Envelope bounds from Coulomb and oscillator tangents

(a) A particle in four dimensions has H = −∇² + V with V = (1/2) ln r − 2/√(r² + 4) (ħ²/2m = 1). E(n, ℓ) is the level with n radial nodes and angular momentum ℓ. Enclose E(0, 0), E(0, 2) and E(1, 2).
(b) As in (a), with V = (1/2) ln r − 4/√(r² + 4).
(c) As in (a), with V = (1/2) ln r − 8/√(r² + 4).

Bounds are rounded outwards (lower ones down, upper ones up). Percentage gaps come from the rounded numbers as printed.

(a) Here V′ = 1/(2r) + 2r/(r² + 4)^(3/2), and
  (r²V′)′ = 24r²/(r² + 4)^(5/2) + 1/2 ≥ 0
  (V′/r)′ = −6r/(r² + 4)^(5/2) − 1/r³ ≤ 0
So V is convex in −1/r and concave in r². It lies above each tangent A − Z/r, with levels A − Z²/(2n + 2ℓ + 3)², and below each tangent B + ω²r², with levels B + ω(4n + 2ℓ + 4).

E(0, 0). The best Coulomb contact solves r³V′ = 9/2, near r = 2.27. At r = 7/3, Z = r²V′ = 7/6 + 686√85/7225 and A = V + rV′ = 1/2 − 216√85/7225 + ln(7/3)/2, so E ≥ 1/2 − 216√85/7225 + ln(7/3)/2 − (7/18 + 686√85/21675)² > 0.184. For the oscillator r³V′ = 8 near 3.01. At r = 3, ω² = V′/(2r) = 1/36 + √13/169 and B = V − rV′/2 = −1/4 − 35√13/169 + (1/2) ln 3, so E ≤ −1/4 − 35√13/169 + (1/2) ln 3 + 4√(1/36 + √13/169) < 0.440.

E(0, 2). The best Coulomb contact solves r³V′ = 49/2, near r = 5.53. At r = 11/2, Z = r²V′ = 11/4 + 2662√137/18769 and A = V + rV′ = 1/2 − 64√137/18769 + ln(11/2)/2, so E ≥ 1/2 − 64√137/18769 + ln(11/2)/2 − (11/28 + 2662√137/131383)² > 0.915. For the oscillator r³V′ = 32 near 6.45. At r = 6, ω² = V′/(2r) = 1/144 + √10/800 and B = V − rV′/2 = −1/4 − 29√10/200 + (1/2) ln 6, so E ≤ −1/4 − 29√10/200 + (1/2) ln 6 + 8√(1/144 + √10/800) < 1.023.

E(1, 2). The best Coulomb contact solves r³V′ = 81/2, near r = 7.38. At r = 7, Z = r²V′ = 7/2 + 686√53/2809 and A = V + rV′ = 1/2 − 8√53/2809 + (1/2) ln 7, so E ≥ 1/2 − 8√53/2809 + (1/2) ln 7 − (7/18 + 686√53/25281)² > 1.108. For the oscillator r³V′ = 72 near 10.3. At r = 10, ω² = V′/(2r) = 1/400 + √26/5408 and B = V − rV′/2 = −1/4 − 77√26/1352 + (1/2) ln 10, so E ≤ −1/4 − 77√26/1352 + (1/2) ln 10 + 12√(1/400 + √26/5408) < 1.316.

The bounds, and their gap as a share of the state's kinetic energy, are
level | lower | upper | numerical (uncertified) | kinetic energy (uncertified) | gap
E(0, 0) | 0.184 | 0.440 | 0.3107 | 0.421 | 61%
E(0, 2) | 0.915 | 1.023 | 0.9530 | 0.392 | 28%
E(1, 2) | 1.108 | 1.316 | 1.1905 | 0.358 | 58%

(b) Here V′ = 1/(2r) + 4r/(r² + 4)^(3/2), and
  (r²V′)′ = 48r²/(r² + 4)^(5/2) + 1/2 ≥ 0
  (V′/r)′ = −12r/(r² + 4)^(5/2) − 1/r³ ≤ 0
So V is convex in −1/r and concave in r².

E(0, 0). The best Coulomb contact solves r³V′ = 9/2, near r = 1.94. At r = 2, Z = r²V′ = 1 + √2 and A = V + rV′ = 1/2 − √2/2 + (1/2) ln 2, so E ≥ 1/2 − √2/2 + (1/2) ln 2 − (1/3 + √2/3)² > −0.509. For the oscillator r³V′ = 8 near 2.52. At r = 5/2, ω² = V′/(2r) = 1/25 + 16√41/1681 and B = V − rV′/2 = −1/4 − 428√41/1681 + ln(5/2)/2, so E ≤ −1/4 − 428√41/1681 + ln(5/2)/2 + 4√(1/25 + 16√41/1681) < −0.151.

E(0, 2). The best Coulomb contact solves r³V′ = 49/2, near r = 4.57. At r = 9/2, Z = r²V′ = 9/4 + 2916√97/9409 and A = V + rV′ = 1/2 − 128√97/9409 + ln(9/2)/2, so E ≥ 1/2 − 128√97/9409 + ln(9/2)/2 − (9/28 + 2916√97/65863)² > 0.544. For the oscillator r³V′ = 32 near 5.36. At r = 5, ω² = V′/(2r) = 1/100 + 2√29/841 and B = V − rV′/2 = −1/4 − 166√29/841 + (1/2) ln 5, so E ≤ −1/4 − 166√29/841 + (1/2) ln 5 + 8√(1/100 + 2√29/841) < 0.700.

E(1, 2). The best Coulomb contact solves r³V′ = 81/2, near r = 6.19. At r = 6, Z = r²V′ = 3 + 27√10/25 and A = V + rV′ = 1/2 − √10/50 + (1/2) ln 6, so E ≥ 1/2 − √10/50 + (1/2) ln 6 − (1/3 + 3√10/25)² > 0.824. For the oscillator r³V′ = 72 near 8.85. At r = 9, ω² = V′/(2r) = 1/324 + 2√85/7225 and B = V − rV′/2 = −1/4 − 502√85/7225 + (1/2) ln 9, so E ≤ −1/4 − 502√85/7225 + (1/2) ln 9 + 12√(1/324 + 2√85/7225) < 1.110.

The bounds, and their gap as a share of the state's kinetic energy, are
level | lower | upper | numerical (uncertified) | kinetic energy (uncertified) | gap
E(0, 0) | −0.509 | −0.151 | −0.3155 | 0.584 | 61%
E(0, 2) | 0.544 | 0.700 | 0.5963 | 0.564 | 28%
E(1, 2) | 0.824 | 1.110 | 0.9273 | 0.490 | 58%

(c) Here V′ = 1/(2r) + 8r/(r² + 4)^(3/2), and
  (r²V′)′ = 96r²/(r² + 4)^(5/2) + 1/2 ≥ 0
  (V′/r)′ = −24r/(r² + 4)^(5/2) − 1/r³ ≤ 0
So V is convex in −1/r and concave in r².

E(0, 0). The best Coulomb contact solves r³V′ = 9/2, near r = 1.61. At r = 3/2, Z = r²V′ = 1239/500 and A = V + rV′ = ln(3/2)/2 − 387/250, so E ≥ ln(3/2)/2 − 387/250 − (413/500)² > −2.03. For the oscillator r³V′ = 8 near 2.04. At r = 2, ω² = V′/(2r) = 1/16 + √2/8 and B = V − rV′/2 = −1/4 − 5√2/2 + (1/2) ln 2, so E ≤ −1/4 − 5√2/2 + (1/2) ln 2 + 4√(1/16 + √2/8) < −1.48.

E(0, 2). The best Coulomb contact solves r³V′ = 49/2, near r = 3.50. At r = 7/2, Z = r²V′ = 7/4 + 2744√65/4225 and A = V + rV′ = 1/2 − 256√65/4225 + ln(7/2)/2, so E ≥ 1/2 − 256√65/4225 + ln(7/2)/2 − (1/4 + 392√65/4225)² > −0.36. For the oscillator r³V′ = 32 near 4.08. At r = 4, ω² = V′/(2r) = 1/64 + √5/50 and B = V − rV′/2 = −1/4 − 28√5/25 + (1/2) ln 4, so E ≤ −1/4 − 28√5/25 + (1/2) ln 4 + 8√(1/64 + √5/50) < −0.09.

E(1, 2). The best Coulomb contact solves r³V′ = 81/2, near r = 4.71. At r = 5, Z = r²V′ = 5/2 + 1000√29/841 and A = V + rV′ = 1/2 − 32√29/841 + (1/2) ln 5, so E ≥ 1/2 − 32√29/841 + (1/2) ln 5 − (5/18 + 1000√29/7569)² > 0.12. For the oscillator r³V′ = 72 near 6.85. At r = 7, ω² = V′/(2r) = 1/196 + 4√53/2809 and B = V − rV′/2 = −1/4 − 620√53/2809 + (1/2) ln 7, so E ≤ −1/4 − 620√53/2809 + (1/2) ln 7 + 12√(1/196 + 4√53/2809) < 0.61.

The bounds, and their gap as a share of the state's kinetic energy, are
level | lower | upper | numerical (uncertified) | kinetic energy (uncertified) | gap
E(0, 0) | −2.03 | −1.48 | −1.692 | 0.874 | 63%
E(0, 2) | −0.36 | −0.09 | −0.261 | 0.945 | 29%
E(1, 2) | 0.12 | 0.61 | 0.300 | 0.802 | 61%